Anticommutation bounds for the Kitaev model in a field on a ring of 7 with a dangling site on each vertex

With Pauli matrices X, Y, Z on 14 sites, H is the sum of
−2XᵢXⱼ on i–j = 1–7, 2–3, 4–11, 5–6
−2YᵢYⱼ on i–j = 1–8, 2–9, 3–4, 5–12, 6–7
−ZᵢZⱼ on i–j = 1–2, 3–10, 4–5, 6–13, 7–14
−Zᵢ on every site
Bound its lowest eigenvalue E₀.

Bounds, including those on the stars' eigenvalues, are rounded outwards (lower ones down, upper ones up). Percentages come from the printed bounds.

The 28 terms alone give E₀ ≥ −9×2 − 19×1 = −37. If strings P anticommute in pairs, (Σ cP)² = Σ c². Split H into such groups, and add up their minima:
  −2X₁X₇ − 2Y₁Y₈ − Z₁ ≥ −3
  −2X₂X₃ − 2Y₂Y₉ − Z₂ ≥ −3
  −2X₄X₁₁ − 2Y₃Y₄ − Z₄Z₅ ≥ −3
  −2X₅X₆ − 2Y₅Y₁₂ − Z₅ ≥ −3
  −2Y₆Y₇ − Z₇ ≥ −√5
  the 14 terms left, one by one, ≥ −14
So E₀ ≥ −4×3 − √5 − 14×1 ≥ −28.237.

Halving some terms between two groups does better:
  −X₁X₇ − Y₁Y₈ − Z₁ ≥ −√3
  −X₁X₇ − Y₆Y₇ − Z₇Z₁₄ ≥ −√3
  −X₂X₃ − Y₂Y₉ − Z₁Z₂ ≥ −√3
  −X₂X₃ − Y₂Y₉ − Z₂ ≥ −√3
  −X₄X₁₁ − Y₃Y₄ − Z₄Z₅ ≥ −√3
  −X₄X₁₁ − Y₃Y₄ − Z₄ ≥ −√3
  −X₅X₆ − Y₅Y₁₂ − Z₅ ≥ −√3
  −X₅X₆ − Y₆Y₇ − Z₆ ≥ −√3
  −Y₁Y₈ − Z₈ ≥ −√2
  −Y₅Y₁₂ − Z₁₂ ≥ −√2
  the 9 terms left, one by one, ≥ −9
So E₀ ≥ −8×√3 − 2×√2 − 9×1 ≥ −25.685.

Or split H into stars, each with the field on a site and half of each of its bonds. Their lowest eigenvalues are at least −2.062 for {1…7}, −1.415 for {8,9,11,12} and −1.5 for {10,13,14}, so E₀ ≥ −24.594.

From above, take a stabilizer state with Z₁ = Z₂ = Z₃ = Z₄ = Z₅ = Z₆ = Z₇ = Z₈ = Z₉ = Z₁₀ = Z₁₁ = Z₁₂ = Z₁₃ = Z₁₄ = +1. Then Z₁Z₂ = Z₁·Z₂ = +1, Z₃Z₁₀ = Z₃·Z₁₀ = +1, Z₄Z₅ = Z₄·Z₅ = +1, Z₆Z₁₃ = Z₆·Z₁₃ = +1 and Z₇Z₁₄ = Z₇·Z₁₄ = +1. The other 9 terms average 0, as each anticommutes with one of these (X₁X₇ with Z₁, X₂X₃ with Z₂, X₄X₁₁ with Z₄, X₅X₆ with Z₅, Y₁Y₈ with Z₁, Y₂Y₉ with Z₂, Y₃Y₄ with Z₃, Y₅Y₁₂ with Z₅, …). So E₀ ≤ −19×1 = −19.

A Lanczos vector on 16,384 states certifies E₀ ≤ −23.57815. Relative to that upper bound, the groups are 8.9% off, the stars 4.3% and the stabilizer state 19%. A moment bound minimizes ⟨H⟩ requiring only ⟨O†O⟩ ≥ 0, for O in the span of 1 and:
  the 42 single Paulis (155 moments after symmetry): E₀ ≥ −25.846, 9.6% off
  the 28 terms, knowing only which anticommute (Lovász): E₀ ≥ −24.116, 2.3% off
  the terms, with their true products (352 moments): E₀ ≥ −23.805, 0.96% off
  + all strings on a site or bond (1290 moments, 1 s): E₀ ≥ −23.5845, 0.027% off
  + products of touching terms (1687 moments, 2 s): E₀ ≥ −23.5808, 0.011% off

Uncertified means of each type of term:
term | Lovász | last relaxation | a ground state
XX | 0.468 | 0.422 | 0.421
YY | 0.518 | 0.479 | 0.479
ZZ | 0.758 | 0.733 | 0.733
Z | 0.815 | 0.839 | 0.840